From D towards DQG, one inequality at a time: vinylphosphaethyne (H₂CCHCP) with C1–C2 at 1.7 Å, (8e, 8o)

The model geometry is planar Cs, with these bond lengths in Å: C1–P 1.55; C1–C2 1.42; C2–C3 1.34; C2–H1 1.10; C3–H2 1.09; C3–H3 1.09. Angles: P–C1–C2 180°, C1–C2–C3 125°, H1–C2–C3 119°, H2–C3–C2 121°, H3–C3–C2 121°. Dihedral: C1–C2–C3–H2 180°. From there C1–C2 is set to 1.7 Å, the pieces moving rigidly. H is the Coulomb Hamiltonian of 8 electrons in the 8 natural orbitals of a ¹A′ CASSCF/6-31G solution, with 14 inner orbitals (12 a′, 2 a″) kept full. This finite model is defined by its integrals in double precision, and its lower bounds say nothing about the continuum.

Orbitals (Cs labels; main atomic weights):
1 (a′): σ(C2–C3); C2 2s 38%, C3 2p 34%
2 (a′): σ(C2–H1); C2 2p 50%, H1 1s 35%
3 (a′): σ(C1–C2); C1 2p 38%, C2 2p 36%
4 (a″): π(C2–C3); C2 2p 50%, C3 2p 48%
5 (a″): π*(C2–C3); C3 2p 50%, C2 2p 48%
6 (a′): σ*(C1–C2); C2 2s 27%, C2 2p 25%, C1 2p 22%
7 (a′): σ*(C2–H1); H1 1s 52%, C2 2p 36%
8 (a′): σ*(C2–C3); C2 2p 33%, C3 2p 26%, C3 2s 23%

The determinant Φ with occupations |22220000⟩ lies at −455.8825 hartree. E is H's lowest singlet eigenvalue, in millihartree (mEh) from there, and −E will be called the correlation energy. Starting from the D lower bound, how much does each short violated inequality of type Q or G buy?

Energy bounds are rounded outwards (lower ones down, upper ones up). The gaps and percentages that follow come from the printed numbers.

⟨H⟩ is linear in the one- and two-electron density matrices (the moments), so its minimum under conditions that every state obeys is a lower bound, here certified in interval arithmetic. The minimizing moments are called the optimum. With annihilators a, occupations n = a†a and their total N, ⟨B†B⟩ ≥ 0 for any linear combination B of monomials aa (D), a†a† (Q) or a†a (G). The moments are spin-invariant, and obey the sum rules ⟨X(N − 8)⟩ = ⟨XS_z⟩ = 0 for X = 1 or a†a.

Full CI (924 ¹A′ functions) gives a state Ψ with the leading weights |22220000⟩ 0.925, |22202000⟩ 0.031, |22020200⟩ 0.011, |12211001⟩ 0.0054, |20220020⟩ 0.0048, |21211001⟩ 0.0026 and occupations 1.982, 1.976, 1.968, 1.920, 0.080, 0.034, 0.021, 0.018. Ψ proves E ≤ −109.14 and is numerically exact, so a lower bound's gap to that is its own slack. D gives E ≥ −3759.8, a gap of 3345% of the correlation energy, and DQG gives E ≥ −126.96 (16%, in 0.7 s). Each step below finds a few monomials that expose a violation in the last optimum, imposes the condition on all their combinations (a small block of its matrix), and minimizes again. Progress is given as a share of the way from D to DQG. Moments are uncertified, and those of the D optimum include the occupations 3.635, 2.228, 1.822, 0.022, 0.016, 0.078, 0.043, 0.156.

Step 1. The optimum violates G on orbitals 1 [σ(C2–C3)] and 3 [σ(C1–C2)]. For B = a†₁↑a₃↓, B†B = (1−n₁↑)n₃↓ = n₃↓ − n₁↑n₃↓ has the mean 0.008 in Ψ, but −1.921 in that optimum. Then E ≥ −3466.6, up by 293.2, and 8.1% of the way.

Step 2. The optimum violates G on orbitals 1 [σ(C2–C3)] and 2 [σ(C2–H1)]. For B = a†₂↑a₁↑, B†B = n₁↑(1−n₂↑) = n₁↑ − n₁↑n₂↑ has the mean 0.012 in Ψ, but −3.574 in that optimum. Then E ≥ −2808.4, up by 658.2, and 26% of the way.

Step 3. The optimum violates G on orbitals 1 [σ(C2–C3)] and 2 [σ(C2–H1)]. Take B₁ = a†₂↓a₁↓ and B₂ = a†₁↑a₂↑.
rounded mean of | Ψ | after step 2
B₁†B₁ = n₁↓(1−n₂↓) = n₁↓ − n₁↓n₂↓ | 0.012 | 0.000
B₂†B₂ = (1−n₁↑)n₂↑ = n₂↑ − n₁↑n₂↑ | 0.009 | −0.407
B₁†B₂ = a†₁↓a₂↓a†₁↑a₂↑ = a†₁↑a†₁↓a₂↓a₂↑ | 0.002 | −1.383
The last column's −0.407 for B₂ is already impossible, and the cross term makes it worse. For B = B₁ + B₂, ⟨B†B⟩ = 0.000 − 0.407 − 2×1.383 = −3.173, against 0.025 in Ψ. Then E ≥ −2547.0, up by 261.4, and 33% of the way.

Step 4. The optimum violates Q on orbital 3 [σ(C1–C2)]. For B = a†₃↑a†₃↓, B†B = (1−n₃↑)(1−n₃↓) = 1 − n₃↑ − n₃↓ + n₃↑n₃↓ has the mean 0.013 in Ψ, but −0.863 in that optimum. Then E ≥ −2501.6, up by 45.4, and 35% of the way.

Step 5. The optimum violates G on orbitals 1 [σ(C2–C3)], 2 [σ(C2–H1)] and 4 [π(C2–C3)]. Take B₁ = a†₂↑a₄↑ and B₂ = a†₁↑a₄↑.
rounded mean of | Ψ | after step 4
B₁†B₁ = (1−n₂↑)n₄↑ = n₄↑ − n₂↑n₄↑ | 0.011 | 0.063
B₂†B₂ = (1−n₁↑)n₄↑ = n₄↑ − n₁↑n₄↑ | 0.008 | −0.288
B₁†B₂ = −n₄↑a†₁↑a₂↑ | 0.001 | −1.159
The last column's −0.288 for B₂ is already impossible, and the cross term makes it worse. For B = B₁ + B₂, ⟨B†B⟩ = 0.063 − 0.288 − 2×1.159 = −2.543, against 0.021 in Ψ. Then E ≥ −2320.3, up by 181.3, and 40% of the way.

Step 6. The optimum violates G on orbitals 1 [σ(C2–C3)] and 3 [σ(C1–C2)]. Take B₁ = a†₁↑a₃↓ and B₂ = a†₃↑a₁↓.
rounded mean of | Ψ | after step 5
B₁†B₁ = (1−n₁↑)n₃↓ = n₃↓ − n₁↑n₃↓ | 0.008 | 0.000
B₂†B₂ = n₁↓(1−n₃↑) = n₁↓ − n₁↓n₃↑ | 0.016 | −0.261
B₁†B₂ = a†₃↓a₁↑a†₃↑a₁↓ = −a†₃↑a†₃↓a₁↓a₁↑ | −0.002 | 1.258
The last column's −0.261 for B₂ is already impossible, and the cross term makes it worse. For B = B₁ − B₂, ⟨B†B⟩ = 0.000 − 0.261 − 2×1.258 = −2.777, against 0.028 in Ψ. Then E ≥ −2241.7, up by 78.6, and 42% of the way.

Step 7. The optimum violates G on orbitals 2 [σ(C2–H1)], 3 [σ(C1–C2)] and 4 [π(C2–C3)]. Take B₁ = a†₃↑a₄↓ and B₂ = a†₂↑a₄↓.
rounded mean of | Ψ | after step 6
B₁†B₁ = (1−n₃↑)n₄↓ = n₄↓ − n₃↑n₄↓ | 0.014 | −0.284
B₂†B₂ = (1−n₂↑)n₄↓ = n₄↓ − n₂↑n₄↓ | 0.010 | −0.289
B₁†B₂ = −n₄↓a†₂↑a₃↑ | 0.000 | −1.008
The last column's −0.289 for B₂ is already impossible, and the cross term makes it worse. For B = B₁ + B₂, ⟨B†B⟩ = −0.284 − 0.289 − 2×1.008 = −2.589, against 0.024 in Ψ. Then E ≥ −2152.4, up by 89.3, and 44% of the way.

Step 8. The optimum violates G on orbitals 2 [σ(C2–H1)] and 3 [σ(C1–C2)]. For B = a†₃↑a₂↓, B†B = n₂↓(1−n₃↑) = n₂↓ − n₂↓n₃↑ has the mean 0.015 in Ψ, but −0.920 in that optimum. Then E ≥ −2079.2, up by 73.2, and 46% of the way.

Step 9. The optimum violates G on orbitals 1 [σ(C2–C3)] and 3 [σ(C1–C2)]. For B = a†₁↑a₃↑, B†B = (1−n₁↑)n₃↑ = n₃↑ − n₁↑n₃↑ has the mean 0.009 in Ψ, but −0.516 in that optimum. Then E ≥ −2037.3, up by 41.9, and 47% of the way.

Step 10. The optimum violates G on orbitals 1 [σ(C2–C3)] and 4 [π(C2–C3)]. Take B₁ = a†₄↓a₁↓ and B₂ = a†₁↑a₄↑.
rounded mean of | Ψ | after step 9
B₁†B₁ = n₁↓(1−n₄↓) = n₁↓ − n₁↓n₄↓ | 0.039 | 0.320
B₂†B₂ = (1−n₁↑)n₄↑ = n₄↑ − n₁↑n₄↑ | 0.008 | 0.049
B₁†B₂ = a†₁↓a₄↓a†₁↑a₄↑ = a†₁↑a†₁↓a₄↓a₄↑ | 0.004 | −0.749
In the last column the cross term's size exceeds the Cauchy–Schwarz limit √(0.320×0.049) = 0.125. For B = B₁ + B₂, ⟨B†B⟩ = 0.320 + 0.049 − 2×0.749 = −1.129, against 0.055 in Ψ. Then E ≥ −2010.9, up by 26.4, and 48% of the way.

Some later steps, taken in the same way:
step | type | the block's lowest eigenvalue | E ≥ | of the way | gap over −E
15 | G | −0.73 | −1836.7 | 53% | 1583%
20 | G | −0.45 | −1676.1 | 57% | 1436%
30 | Q | −0.30 | −1325.1 | 67% | 1114%
40 | G | −0.25 | −1221.6 | 70% | 1019%

At step 10, withdrawing the block of step 1, 2, 3, 4, 5, 6, 7, 8, 9 or 10 would cost under 0.1, under 0.1, 358.5, 72.4, 54.0, 42.4, 208.2, 27.0, 47.4 or 26.4 mEh. After step 40, the whole matrices still have an eigenvalue of −1.2 in Q and −3.3 in G.